Partition function of an Ising antiferromagnet on the cube

Spins σ = ±1 on sites a to h have H = −ΣJσσ′ over 12 bonds.
J = −1: ab, ad, ae, bc, bh, cd, cg, df, ef, eh, fg, gh
Bound ln Z at kT = 2.

Bounds are rounded outwards (lower ones down, upper ones up), and the gaps between them come from the printed numbers.

As a trial state, keep only the tree ad, ae, bc, bh, cd, cg, df. Correlations multiply along it, with t = tanh(1/2) = 0.4621, so the other bonds' J⟨σσ⟩ are: ab via dc, t³; ef via ad, t³; eh via adcb, t⁵; fg via dc, t³; gh via cb, t³. Gibbs–Bogoliubov adds (4t³ + t⁵)/T to 8 ln 2 + 7 ln cosh(1/2), so ln Z ≥ 6.593. Retuning the tree's correlations gives 7.010, with cd moving most, to −0.92.

If a random tree contains each bond with probability ρ, then H is the mean of tree models with couplings J/ρ, and convexity bounds ln Z from above. With the two trees
ad, ae, bh, cd, df, eh, fg
ab, bc, cg, df, ef, fg, gh
equally likely, ln Z ≤ 8 ln 2 + 5 ln cosh(1) + 2 ln cosh(1/2) ≤ 7.955. Over all 384 spanning trees, ρ is the effective resistance: 7/12 on every bond. That gives 7.853.

Any n sites can hold Σρ ≤ n − 1, and within that limit the best ρ evens out |J|/ρ. The densest part is the whole graph, with Σ|J| = 12 for seven tree bonds. So ln Z ≤ 8 ln 2 + 7 ln cosh(6/7) ≤ 7.853, whatever the signs.

Splitting Z by the relative signs of some spins merges them into one, which feels the sum of their fields. Each line bounds one branch's ln Z with its own best ρ, after any constant ΣJσσ′/T among the merged spins.
a = c: field −2b − 2d − e − g; 7 ln 2 + 6 ln cosh(1) ≤ 7.455
a = −c: field −e + g; 7 ln 2 + 4 ln cosh(3/4) + 2 ln cosh(1/2) ≤ 6.126
a = c = f: field −2b − 3d − 2e − 2g; 6 ln 2 + ln cosh(3/2) + 4 ln cosh(9/8) ≤ 7.1426
a = c = −f: field −2b − d; 6 ln 2 + ln cosh(1) + 4 ln cosh(1/2) ≤ 5.0732
a = −c = f: field −d − 2e; 6 ln 2 + ln cosh(1) + 4 ln cosh(1/2) ≤ 5.0732
a = −c = −f: field d + 2g; 6 ln 2 + ln cosh(1) + 4 ln cosh(1/2) ≤ 5.0732
a = c = f = h: field −3b − 3d − 3e − 3g; 5 ln 2 + 4 ln cosh(3/2) ≤ 6.8875
a = c = f = −h: field −b − 3d − e − g; 5 ln 2 + ln cosh(3/2) + 3 ln cosh(1/2) ≤ 4.6816
a = c = −f = h: field −3b − d − e − g; 5 ln 2 + ln cosh(3/2) + 3 ln cosh(1/2) ≤ 4.6816
a = c = −f = −h: field −b − d + e + g; 5 ln 2 + 4 ln cosh(1/2) ≤ 3.9462
a = −c = f = h: field −b − d − 3e − g; 5 ln 2 + ln cosh(3/2) + 3 ln cosh(1/2) ≤ 4.6816
a = −c = f = −h: field b − d − e + g; 5 ln 2 + 4 ln cosh(1/2) ≤ 3.9462
a = −c = −f = h: field −b + d − e + g; 5 ln 2 + 4 ln cosh(1/2) ≤ 3.9462
a = −c = −f = −h: field b + d + e + 3g; 5 ln 2 + ln cosh(3/2) + 3 ln cosh(1/2) ≤ 4.6816
The table sums Z over the branches, giving each its own retuned tree for the lower bound. The spins are picked greedily for the upper bound, in an untimed search. Gaps are relative to ln Z − 8 ln 2, which by enumeration is 1.812.
spins merged | ln Z ≥ | ln Z ≤ | gap | time
ac | 7.232 | 7.690 | 25% | 0.07 s
acf | 7.329 | 7.464 | 7.5% | 0.04 s
acfh | 7.356 | 7.357 | 0.055% | 0.02 s

Of six rings of 4 bonds, none is frustrated. Enumeration gives the levels −12 (×2), −6 (×16), −4 (×30), −2 (×48), … and ln Z = 7.357. Bethe's choice ρ = 1 gives 6.987, which the bounds already show to be too low. At other temperatures, without branching, ln Z is bounded as follows.
T | tree ≥ | exact | reweighted ≤
8 | 5.60 | 5.64 | 5.71
4 | 5.77 | 5.94 | 6.17
1 | 12.70 | 12.72 | 12.92
1/2 | 24.69 | 24.69 | 24.71